Ground state of 5 logarithmic charges on the interval (−1, 2) beside 3 fixed charges

5 classical unit charges move on the interval (−1, 2), with the pair energy −ln|x − x′|. Each also has the energy U(x) = −5 ln|x + 1| − ln|x| − 2 ln|x − 2|, from a charge 5 fixed at −1, a charge 1 fixed at 0 and a charge 2 fixed at 2. Find the lowest energy E₀, and how many charges lie on each side of 0.

Bounds, including the cost of any other n, are rounded outwards (lower ones down, upper ones up). Gaps come from the printed bounds.

With the order fixed, and the number n of charges left of 0, every term is convex, so the energy lies above its tangent plane and a stationary point is that sector's minimum. Following Stieltjes, let y = Π(x − x_i). The force on x_i from the other mobile charges is y″/(2y′), and must equal U′ = −5/(x + 1) − 1/x − 2/(x − 2). So (x³ − x² − 2x)y″ + (16x² − 18x − 4)y′ vanishes at all 5 zeros of y, and is a multiple of y. The leading power fixes the factor as 100x + λ, with λ still free.

Moving 100xy to the left leaves a tridiagonal eigenvalue problem for λ:
1 ↦ −100x
x ↦ −84x² − 18x − 4
x² ↦ −66x³ − 38x² − 12x
x³ ↦ −46x⁴ − 60x³ − 24x²
x⁴ ↦ −24x⁵ − 84x⁴ − 40x³
x⁵ ↦ −110x⁵ − 60x⁴
The leading minors of λ minus this matrix, by the three-term recursion, are
λ
λ² + 18λ − 400
λ³ + 56λ² − 724λ − 15200
λ⁴ + 116λ³ + 1052λ² − 87152λ − 278400
λ⁵ + 200λ⁴ + 8956λ³ − 101824λ² − 6267008λ + 4582400
λ⁶ + 310λ⁵ + 29516λ⁴ + 716296λ³ − 18982528λ² − 559289600λ + 904960000

The last has 6 real roots. Each gives a y with a different n, as isolating its zeros in interval arithmetic shows, so every sector is covered. Σx and E use the unrounded zeros.
λ | Σx | zeros | n | E, at least
−147.702 | −1.571 | −0.644, −0.455, −0.284, −0.143, −0.044 | 5 | 23.4821
−101.325 | 0.361 | −0.587, −0.375, −0.193, −0.061, 1.577 | 4 | 9.5049
−60.736 | 2.053 | −0.515, −0.276, −0.091, 1.251, 1.683 | 3 | −0.2707
−26.312 | 3.487 | −0.422, −0.152, 0.934, 1.392, 1.735 | 2 | −6.4080
1.542 | 4.648 | −0.296, 0.629, 1.083, 1.466, 1.766 | 1 | −9.4139
24.533 | 5.606 | 0.361, 0.776, 1.169, 1.513, 1.786 | 0 | −9.717604
Each sector attains its E, so −9.717604 ≤ E₀ ≤ −9.717603, with n = 0. Any other n costs at least 0.30 more. For n = 0, y ≈ x⁵ − 5.606x⁴ + 11.92x³ − 11.87x² + 5.432x − 0.8856.

Cluster bounds, for comparison. Averaging over all subsets of m charges, E is 20/(m(m − 1)) times the mean energy of a subset in the weaker field tU, with t = (m − 1)/4. The same equation gives a subset's minimum. The last column is the gap per pair, relative to the unit coupling.
m | t | best positions | minimum | factor | lower bound | gap
2 | 1/4 | 0.56, 1.671 | −1.49906 | 10 | −14.991 | 53%
3 | 1/2 | 0.453, 1.169, 1.734 | −3.61109 | 10/3 | −12.037 | 23%
4 | 3/4 | 0.397, 0.921, 1.397, 1.766 | −6.36273 | 5/3 | −10.605 | 8.9%